Certified correlations of a spin-½ Heisenberg strip with one site, one triangle and five squares per cell

Each site n ∈ ℤ has a spin Sₙ of length ½ (ħ = 1), and

H = Σₙ [Sₙ·Sₙ₊₂ + 2 Sₙ·Sₙ₊₃ + Sₙ·Sₙ₊₄].

Bound the mean of O = Sₙ·Sₙ₊₄, averaged over n, in every ground state, and then other correlations.

Bounds, including those on probabilities, are rounded outwards (lower ones down, upper ones up). Widths and probabilities come from the printed bounds.

The spectrum of O runs from −0.75 to 0.25. A matrix-product state of bond dimension χ = 48 has energy at most U = −1.0872 per site. A ground state of H is a trial state for H + tΣₙO, so if that operator's energy is at least L(t), then t⟨O⟩ ≥ L(t) − U.

For t = 2, that operator is the sum of the translates of

K = 0.65 S₁·S₃ − 0.3 S₂·S₄ + 0.65 S₃·S₅ + S₁·S₄ + S₂·S₅ + 3 S₁·S₅.

The sectors of K begin at −(40 + √3209)/40 ≈ −2.4162 for total spin ½, −2.393 for 3/2 and 1.5 for 5/2. So ⟨O⟩ ≥ (−2.417 + 1.0872)/2 ≥ −0.665.

For t = −2, take

K = 0.15 S₁·S₃ + 0.35 S₂·S₄ + 0.35 S₄·S₆ + 0.15 S₅·S₇ + 0.9 S₁·S₄ + 0.1 S₂·S₅ + 0.1 S₃·S₆ + 0.9 S₄·S₇ − 0.5 S₁·S₅ − 0.5 S₃·S₇.

The sectors of K begin at −1.132 for total spin ½, −1.140 for 3/2, −1.103 for 5/2 and 0.5 for 7/2. So ⟨O⟩ ≤ (−1.140 + 1.0872)/(−2) ≤ 0.027.

Averaged over translations, any state's density matrix on S₁…S₉ has equal marginals on its first and last eight spins. Minimizing the energy over all such matrices, at round values of t picked with hindsight from the optimization below, gives:

t | L(t) | ⟨O⟩
−5 | −1.589 | ≤ 0.101
−2 | −1.074 | ≤ −0.006
−1 | −1.080 | ≤ −0.007
0.5 | −1.296 | ≥ −0.418
1 | −1.439 | ≥ −0.352
2 | −1.813 | ≥ −0.363

With t optimized for each side, and shown rounded, the interval closes as follows. Each row rests on separate certificates, which are not printed. Widths are fractions of the operator's spectral range.

cluster | L(0) | best t (lower, upper) | ⟨O⟩ | width | time
S₁…S₅ | −1.667 | 1.598, −3.9 | −0.651 to 0.145 | 80% | 0.06 s
S₁…S₆ | −1.667 | 1.276, −3.9 | −0.629 to 0.145 | 77% | 0.07 s
S₁…S₇ | −1.330 | 0.955, −1.29 | −0.616 to −0.006 | 61% | 0.09 s
S₁…S₈ | −1.201 | 0.46, −1.45 | −0.602 to −0.008 | 59% | 0.2 s
S₁…S₉ | −1.197 | 1.19, −1.5 | −0.350 to −0.019 | 33% | 0.4 s

Without any U, S₁…S₉ allows −0.501 to 0.25; with U = −0.74999 (χ = 1), −0.483 to 0.138; with U = −0.83 (χ = 2), −0.467 to 0.110; with U = −0.99 (χ = 4), −0.412 to 0.037; with U = −1.057 (χ = 8), −0.373 to −0.001.

The same method bounds other means. The last two columns, from the density matrix that gives L(0) and from the trial state, are uncertified.

operator | spectral range | proved on S₁…S₉ | width | at L(0) | trial state
Sₙ·Sₙ₊₂ | 1 | −0.242 to −0.018 | 22% | −0.130 | −0.123
Sₙ·Sₙ₊₃ | 1 | −0.497 to −0.323 | 17% | −0.447 | −0.397
Sₙ·Sₙ₊₄ | 1 | −0.350 to −0.019 | 33% | −0.173 | −0.169
Sₙ·Sₙ₊₁ | 1 | 0.035 to 0.162 | 13% | 0.126 | 0.125
Sₙ·Sₙ₊₅ | 1 | −0.106 to 0.203 | 31% | 0.090 | 0.062
Sₙ·Sₙ₊₆ | 1 | 0.092 to 0.25 | 16% | 0.244 | 0.182
Sₙ·Sₙ₊₇ | 1 | −0.093 to 0.25 | 34% | 0.165 | 0.123

These averages over n have consequences. The spins Sₙ and Sₙ₊₃ are entangled for at least some n, as −0.323 < −0.25, the limit for separable states, and form a singlet with mean probability 57.3 to 74.7%. The signs of ⟨Sₙ·Sₙ₊₅⟩ and ⟨Sₙ·Sₙ₊₇⟩ stay open.